Magnetization steps of spins 1 on a 3×4 grid

All 12 sites have spin s = 1. H = Σ J Sᵢ·Sⱼ over 17 bonds:
J = 1 on 1–2, 1–5, 2–3, 2–6, 3–4, 3–7, 4–8, 5–6, 5–9, 6–7, 6–10, 7–8, 7–11, 8–12, 9–10, 10–11, 11–12
Bound the lowest energy E(S) of each total spin. With M the total Sᶻ, which M are provably the ground state's in H − hM?

Bounds on E(S) are rounded outwards (lower ones down, upper ones up), and the largest ε is rounded up. Gaps, steps and percentages come from the printed numbers.

The polarized state has E(12) = 17×1 = 17. A magnon Σ uᵢS⁻ᵢ lowers this by ε if εuᵢ = Σⱼ J sⱼ(uᵢ − uⱼ). Here Σⱼ J sⱼ is 2 on {1,4,9,12}, 3 on {2,3,5,8,10,11} and 4 on {6,7}, which leads to ε(ε − 1)(ε − 2)(ε − 3)²(ε − 5)(ε² − 4ε + 2)(ε² − 6ε + 7)(ε² − 10ε + 23) = 0. The largest ε is the top root of ε² − 10ε + 23, just under 6.4143. With each spin split into 2s spins 1/2, magnons are bosons whose hard cores and SᶻSᶻ repulsion (J > 0) only raise the energy, so E(12 − k) ≥ 17 − 6.4143k, and ε is the saturation field.

For S = 10, split H − 6M into solvable pieces, whose minima add up to a lower bound. S(A) sums the spins on the sites A, and a ⊗ b → c gives the sizes of two spins and of their sum. M′ is a piece's own M:
  S₁·S₂ − 2M′ is least at 1 ⊗ 1 → 1: −1 − 2×1 = −3; likewise S₃·S₄, S₉·S₁₀ and S₁₁·S₁₂
  0.5 S₂·S₃ − M′ is least at 1 ⊗ 1 → 1: 0.5×(−1) − 1×1 = −1.5; likewise S₁₀·S₁₁
  S₅·S(1,9) − 3M′ is least at 1 ⊗ 2 → 2: −1 − 3×2 = −7; likewise S₈·S(4,12)
  0.5 S₆·S(2,5) − 1.5M′ is least at 1 ⊗ 2 → 2: 0.5×(−1) − 1.5×2 = −3.5; likewise S₆·S(5,10), S₇·S(3,8) and S₇·S(8,11)
  0.5 S(2,7)·S(3,6) − 1.5M′ is least at 2 ⊗ 2 → 2: 0.5×(−3) − 1.5×2 = −4.5; likewise S(6,11)·S(7,10)
Bonds in several pieces get their full J: 2×0.5 = 1 on 2–3, 2–6, 5–6, 6–7 (and bonds equivalent by symmetry). The pieces' fields total 3 + 2 = 5 on 1, 4, 9, 12; 2 + 2×1.5 + 1 = 6 on 2, 3, 10, 11; 3 + 2×1.5 = 6 on 5, 8; 4×1.5 = 6 on 6, 7. The field missing on single spins costs at most 4×1×1 = 4. The sum is −4×3 − 2×1.5 − 2×7 − 4×3.5 − 2×4.5 − 4 = −56, so at M = S, E(S) ≥ −56 + 6S.

A moment bound minimizes ⟨H⟩ requiring only ⟨O†O⟩ ≥ 0 for spin polynomials O of a given degree, and that S² acts as S(S+1) in the moments used. From degree 2 it also uses two facts about a sector's lowest state: ⟨[H, Sᵢ·Sⱼ×Sₖ]⟩ = 0, and ⟨[O, [H, O]]⟩ ≥ 0 for O = Σ c Sᵢ·Sⱼ. At S = 10 the sizes are 22 (<0.1 s) and 621 (1 s) moments. Certified bounds on E(S), with the pieces retuned for each S:
S | multiplets | magnons ≥ | pieces ≥ | degree 1 ≥ | degree 2 ≥ | trial ≤
11 | 11 | 10.585 | 10.250 | −4.603 | 10.461 | 10.586
10 | 66 | 4.171 | 4.000 | −9.697 | 4.735 | 4.977
9 | 274 | −2.243 | −2.000 | −14.278 | −0.302 | 0.031
8 | 869 | −8.658 | −6.667 | −18.360 | −4.744 | −4.358
7 | 2211 | −15.072 | −11.223 | −21.953 | −8.648 | −8.239
6 | 4642 | −21.486 | −15.000 | −25.062 | −12.040 | −11.636
5 | 8162 | −27.901 | −18.000 | −27.694 | −14.930 | −14.550
4 | 12,078 | −34.315 | −21.000 | −29.853 | −17.320 | −16.979
3 | 14,938 | −40.729 | −22.667 | −31.547 | −19.203 | −18.910
2 | 15,026 | −47.143 | −23.000 | −32.791 | −20.570 | −20.334
1 | 11,298 | −53.558 | −23.000 | −33.602 | −21.427 | −21.254
0 | 4213 | −59.972 | −23.000 | −34.001 | −21.811 | −21.698

Relative to the spectrum's width, about 17 + 21.698 = 38.698, the worst gaps to the trial energies are 98.9% for magnons (at S = 0), 10% for pieces (at S = 4), 39% for degree 1 (at S = 11) and 1.1% for degree 2 (at S = 7).

M = S is lowest wherever its trial energy − hS is below the lower bound − hS′ of every other spin S′. That proves these steps below saturation:
  M = 0 between h = 0 and −21.427 + 21.698 = 0.271
  M = 1 between h = −21.254 + 21.811 = 0.557 and −20.57 + 21.254 = 0.684
  M = 2 between h = −20.334 + 21.427 = 1.093 and −19.203 + 20.334 = 1.131
  M = 10 between h = 4.977 + 0.302 = 5.279 and 10.585 − 4.977 = 5.608
  M = 11 between h = 10.586 − 4.735 = 5.851 and 17 − 10.586 = 6.414
The widest of these, at 11/12 of the full M, spans 8.8% of the saturation field. The table leaves M = 3, 4, 5, 6, 7, 8 and 9 undecided. The graph is bipartite, so Lieb–Mattis gives S = 0 at h = 0 without any numerics.